Building Bazley's bound for ¹A₁′, ³A₂″ and ³E′ in H₆⁴⁺ (triangular prism, R = 2 bohr)

Two electrons move in the continuum around fixed nuclei: a right triangular prism with every edge R has H(1), H(2) and H(3) at its base, and H(4), H(5) and H(6) above them in that order, where R = 2. In atomic units Ĥ = h₁ + h₂ + 1/r₁₂, with h = −∇²/2 − 1/r_H(1) − 1/r_H(2) − 1/r_H(3) − 1/r_H(4) − 1/r_H(5) − 1/r_H(6). Energies omit the nuclear repulsion, 9·1/2 + 6·1/2.8284 ≈ 6.621. The point group is D3h, with H(1) at (1.15, 0, −1.00) and the others placed by symmetry. In each of the sectors ¹A₁′ (totally symmetric), ³A₂″ (transforming like z) and ³E′ (transforming like x), the levels are E₀ ≤ E₁ ≤ …, with each multiplet counted once. Which configurations carry the lower bound on E₀?

Bounds are rounded outwards (lower ones down, upper ones up). Gaps and percentages come from the printed numbers.

The states of h below −0.91 are counted by the eigenvalues above 1 of its Birman–Schwinger kernel. Expanding that in 1224 Sturmians, with a bound on the rest, shows that eigenvalue number 27 is at most 0.949, so there are only 26: 6×a₁′ + 3×a₂″ + 5×e′ + 3×e″ + a₂′. Gaussian orbitals |i⟩ approximate those, and 2×a₁′ + e′ more, marked °, allow for correlation. Bounds on their residuals prove h ≥ Σ eᵢ|i⟩⟨i| − 0.91(1 − P), where P projects on all 30. These are the main ones used below, with their radius about the centre of charge and their e:

orbital | √⟨r²⟩ | e
1a₁′ | 1.46 | −3.1969
1a₂″ | 1.80 | −2.6095
1e′ | 1.84 | −2.4723
1e″ | 2.15 | −1.9284
2a₁′ | 2.6 | −1.7233
3a₁′ | 2.5 | −1.6257
2e′ | 2.5 | −1.6092
2a₂″ | 3.4 | −1.3460
3e′ | 3.5 | −1.2945
4a₁′ | 3.7 | −1.0834
5a₁′ | 4.3 | −1.0211
7a₁′° | 3.6 | −0.5712

Without repulsion a configuration has its bare energy, the sum of its e. A state with an electron outside P is only known to lie above −3.1969 − 0.91 = −4.1069, a ceiling on every bound from these orbitals. Bazley's projection restores part of the repulsion: by Cauchy–Schwarz, 1/r₁₂ is at least the operator that is (Q r₁₂ Q)⁻¹ on a set Q of configurations and 0 elsewhere, so that replacement lowers every level. A bound is set either by an eigenvalue of the matrix inside Q or by something left outside. Q starts from the lowest configuration. Each later step adds the lowest one outside if that holds the bound down, and otherwise the one that gains most at that step. The first few give a certificate: with their bare energies D on a diagonal and a rounded matrix M ≥ Q r₁₂ Q, completing squares in D + M⁻¹ − x leaves as many negative ones as there are eigenvalues below x. That is done with the exact M⁻¹ and shown rounded, without terms under 0.0005, and rounding M and x can leave it a little below the table's row for the same configurations. The conclusions use each table's last row, and not these short certificates.

¹A₁′ has 8·9/2 (a₁′⊗a₁′) + 3·4/2 (a₂″⊗a₂″) + 6·7/2 (e′⊗e′) + 3·4/2 (e″⊗e″) + 1·2/2 (a₂′⊗a₂′) = 70 configurations. From above, 64 correlated Gaussians give −5.7949, which leaves 0.5989 to recover from bare (1a₁′)².

added to Q | its bare energy | bound set by | E₀ ≥ | recovered
(1a₁′)² | −3.1969 − 3.1969 = −6.3938 | Q's matrix | −5.8705 | 87.4%
1a₁′ 2a₁′ | −3.1969 − 1.7233 = −4.9202 | Q's matrix | −5.8537 | 90.2%
(1e′)² | −2.4723 − 2.4723 = −4.9446 | Q's matrix | −5.8398 | 92.5%
(1a₂″)² | −2.6095 − 2.6095 = −5.2190 | Q's matrix | −5.8310 | 94.0%
1e′ 3e′ | −2.4723 − 1.2945 = −3.7668 | Q's matrix | −5.8287 | 94.4%
1a₁′ 3a₁′ | −3.1969 − 1.6257 = −4.8226 | Q's matrix | −5.8270 | 94.6%
1a₁′ 5a₁′ | −3.1969 − 1.0211 = −4.2180 | Q's matrix | −5.8254 | 94.9%
all 70 |  | Q's matrix | −5.8127 | 97.0%

For the first three, with x = −5.841:

rows of M | rows of M⁻¹, to four decimals | diagonal of D + M⁻¹ − x
1.911  −0.471  −0.422 | 0.5677  0.0927  0.0975 | 0.0149
−0.471  2.675  0.198 | 0.0927  0.3914  −0.0169 | 1.3122
−0.422  0.198  2.268 | 0.0975  −0.0169  0.4605 | 1.3569

The quadratic form is about 1.357(v₃ + 0.072v₁ − 0.012v₂)² + 1.312(v₂ + 0.072v₁)² + 0.0011v₁². Outside Q nothing is below (1a₂″)² at −5.2190, so E₀ ≥ −5.841, against the table's −5.8398.

³A₂″ has 8·3 (a₁′⊗a₂″) + 6·3 (e′⊗e″) = 42 configurations. From above, 64 correlated Gaussians give −5.3755, which leaves 0.4309 to recover from bare 1a₁′ 1a₂″.

added to Q | its bare energy | bound set by | E₀ ≥ | recovered
1a₁′ 1a₂″ | −3.1969 − 2.6095 = −5.8064 | Q's matrix | −5.4101 | 92.0%
1a₂″ 2a₁′ | −2.6095 − 1.7233 = −4.3328 | Q's matrix | −5.3981 | 94.8%
1e′ 1e″ | −2.4723 − 1.9284 = −4.4007 | Q's matrix | −5.3935 | 95.8%
1a₁′ 2a₂″ | −3.1969 − 1.3460 = −4.5429 | Q's matrix | −5.3906 | 96.5%
1a₂″ 5a₁′ | −2.6095 − 1.0211 = −3.6306 | Q's matrix | −5.3892 | 96.8%
1a₂″ 7a₁′° | −2.6095 − 0.5712 = −3.1807 | Q's matrix | −5.3883 | 97.0%
1a₂″ 4a₁′ | −2.6095 − 1.0834 = −3.6929 | Q's matrix | −5.3872 | 97.3%
all 42 |  | Q's matrix | −5.3840 | 98.0%

For the first three, with x = −5.396:

rows of M | rows of M⁻¹, to four decimals | diagonal of D + M⁻¹ − x
2.53  −0.55  −0.34 | 0.4172  0.0720  0.0469 | 0.0068
−0.55  3.12  0.10 | 0.0720  0.3333  −0.0031 | 1.3965
−0.34  0.10  2.87 | 0.0469  −0.0031  0.3541 | 1.3494

The quadratic form is about 1.397(v₂ + 0.052v₁ − 0.002v₃)² + 1.349(v₃ + 0.035v₁)² + 0.0015v₁². Outside Q nothing is below 1a₁′ 2a₂″ at −4.5429, so E₀ ≥ −5.396, against the table's −5.3935.

³E′ has 8·6 (a₁′⊗e′) + 3·3 (a₂″⊗e″) + 6·5/2 (e′⊗e′) + 6·1 (e′⊗a₂′) + 3·2/2 (e″⊗e″) = 81 configurations. From above, 64 correlated Gaussians give −5.2304, which leaves 0.4388 to recover from bare 1a₁′ 1e′.

added to Q | its bare energy | bound set by | E₀ ≥ | recovered
1a₁′ 1e′ | −3.1969 − 2.4723 = −5.6692 | Q's matrix | −5.2664 | 91.8%
1e′ 2a₁′ | −2.4723 − 1.7233 = −4.1956 | Q's matrix | −5.2600 | 93.3%
1a₁′ 3e′ | −3.1969 − 1.2945 = −4.4914 | Q's matrix | −5.2562 | 94.1%
1e′ 2e′ | −2.4723 − 1.6092 = −4.0815 | Q's matrix | −5.2527 | 94.9%
1a₂″ 1e″ | −2.6095 − 1.9284 = −4.5379 | Q's matrix | −5.2494 | 95.7%
1e′ 3a₁′ | −2.4723 − 1.6257 = −4.0980 | Q's matrix | −5.2468 | 96.3%
1e′ 4a₁′ | −2.4723 − 1.0834 = −3.5557 | Q's matrix | −5.2458 | 96.5%
all 81 |  | Q's matrix | −5.2397 | 97.9%

For the first three, with x = −5.259:

rows of M | rows of M⁻¹, to four decimals | diagonal of D + M⁻¹ − x
2.49  −0.39  −0.35 | 0.4149  0.0513  0.0373 | 0.0047
−0.39  3.00  0.21 | 0.0513  0.3410  −0.0149 | 1.4044
−0.35  0.21  3.60 | 0.0373  −0.0149  0.2823 | 1.0499

The quadratic form is about 1.404(v₂ + 0.037v₁ − 0.011v₃)² + 1.050(v₃ + 0.036v₁)² + 0.0015v₁². Outside Q nothing is below 1a₁′ 2e′ at −4.8061, so E₀ ≥ −5.259, against the table's −5.2562.

Taking out of the full Q every configuration with an orbital of one symmetry lowers the bounds by:

orbitals | ¹A₁′ | ³A₂″ | ³E′
a₁′ | 0.5811 (to bare (1a₁′)²) | 0.4224 (to bare 1a₁′ 1a₂″) | 0.4295 (to bare 1a₁′ 1e′)
e′ | 0.0188 | 0.0059 | 0.4295 (to bare 1a₁′ 1e′)
a₂″ | 0.0118 | 0.4224 (to bare 1a₁′ 1a₂″) | 0.0043
e″ | 0.0019 | 0.0059 | 0.0044
a₂′ | under 0.0001 | unused | 0.0001

The full bounds took 37 s. In the vector that attains each (uncertified), the slack comes from the projected repulsion and from replacing h by e. Those two parts reach from the unrounded bound up to that vector's own true energy, and so need not add up to the gap to the Gaussians' upper bound. That gap is also given relative to the ionization energy (the ion's ground energy, from a separate trial function, less this level's upper bound: −3.197 + 5.794 = 2.597 for ¹A₁′, −3.197 + 5.375 = 2.178 for ³A₂″, −3.197 + 5.230 = 2.033 for ³E′).

sector | leading weights | true − projected repulsion | ⟨h₁ + h₂⟩ − bare | gap
¹A₁′ | (1a₁′)² 0.974, (1a₂″)² 0.0086, 1a₁′ 2a₁′ 0.0074 | 0.5691 − 0.5452 = 0.0239 | 0.0005 | 0.0178 (0.69%)
³A₂″ | 1a₁′ 1a₂″ 0.993, 1a₂″ 2a₁′ 0.0034, 1e′ 1e″ 0.0014 | 0.4225 − 0.4127 = 0.0098 | 0.0005 | 0.0085 (0.39%)
³E′ | 1a₁′ 1e′ 0.992, 1a₂″ 1e″ 0.0020, 1e′ 2a₁′ 0.0017 | 0.4300 − 0.4190 = 0.0110 | 0.0005 | 0.0093 (0.46%)